Two equal rooms joined by one door

The hard box 0 < x < 6, 0 < y < 7 has a thin hard wall at x = 3, open for 0 < y < 6. Bound the lowest levels of the continuum −∇².

Bounds, including those on the lowest level's shift, are rounded outwards (lower ones down, upper ones up). Gaps and the shift come from the printed numbers.

Without the wall, the first levels are 85π²/1764 = 0.4756 and 193π²/1764 = 1.080. With the door shut, the first is 58π²/441 = 1.298. At energy E, the mode sin qy with q = mπ/7 has κ = √(q² − E), and with unit value at the wall and zero at both ends, its slope drops there by D = 2κ coth 3κ.

Weinstein's method lowers the levels by relaxing ψ = 0 on the wall to the single condition ∫gψ dy = 0. Take g = 6 on (6, 6.25) and 1 on (6.25, 7), so that G = ∫g sin qy dy = [6 cos(6q) − 5 cos(25q/4) − cos(7q)]/q. At E = 0.5:

m | κ | D | G | G²/D ≤
1 | 0.5464243i | −0.074952 | 0.69876 | −6.514
2 | 0.5529 | 1.189 | −1.3015 | 1.425
3 | 1.1458 | 2.296 | 1.7269 | 1.299
4 | 1.650 | 3.300 | −1.9205 | 1.118
5 | 2.1297 | 4.259 | 1.8632 | 0.816
6 | 2.5983 | 5.197 | −1.573 | 0.477
7 | 3.061 | 6.122 | 1.103 | 0.199
8 | 3.520 | 7.040 | −0.529 | 0.040
9 | 3.977 | 7.954 | −0.056 | 0.001
10 | 4.432 | 8.864 | 0.566 | 0.037

The later terms add at most 0.892, for a total of at most −0.21. A negative total means that the constraint removes the one level below E, so λ₁ ≥ 0.5. From above, let ψ solve −∇²ψ = Eψ in each room. Across the door it is piecewise linear, with 0 at the ends and 2 at 3 and 1 at 5.5. Its transform is F = [16/15 sin(3q) + 8/5 sin(11q/2) − 2 sin(6q)]/q². At E = 0.515:

m | κ | D | F | F²D ≤
1 | 0.559982i | −0.12273 | 5.8074 | −4.139
2 | 0.5391 | 1.167 | 0.579 | 0.392
3 | 1.139 | 2.283 | −0.7404 | 1.252
4 | 1.6455 | 3.291 | 0.131 | 0.057
5 | 2.126 | 4.252 | −0.289 | 0.356
6 | 2.5954 | 5.191 | 0.4356 | 0.985
7 | 3.0585 | 6.117 | −0.162 | 0.161
8 | 3.518 | 7.036 | −0.051 | 0.019
9 | 3.975 | 7.950 | 0.046 | 0.017
10 | 4.430 | 8.860 | −0.090 | 0.072

The later terms add at most 0.718, for a total of at most −0.11. This has the sign of ∫|∇ψ|² − Eψ², so λ₁ ≤ 0.515. With several functions of each kind the sums become matrices, whose negative eigenvalues count the levels. The first row below starts afresh, with a constant g on each piece of wall and a single hat function in each door, and later rows subdivide these, most finely near the wall's tips. Levels that the first row already fixes to within 0.05% are left out.

functions g, ψ | λ₁ | λ₂ | λ₃ | λ₅ | λ₁'s gap/shift | time
1, 1 | 0.495 to 0.534 | 1.15 to 1.30 | 1.29 to 1.87 | 2.21 to 2.67 | 4.9% | 0.1 s
3, 3 | 0.500 to 0.513 | 1.17 to 1.30 | 1.29 to 1.42 | 2.24 to 2.67 | 1.6% | 0.1 s
6, 7 | 0.5021 to 0.5041 | 1.175 to 1.194 | 1.298 to 1.299 | 2.250 to 2.327 | 0.25% | 0.2 s
13, 15 | 0.50245 to 0.50267 | 1.176 to 1.180 | 1.298 to 1.299 | 2.251 to 2.261 | 0.028% | 0.2 s

The shift of λ₁ from the shut room is 0.7953 to 0.7956, and the table divides by the first. This shift is also the splitting from the lowest odd state, since that ignores the door.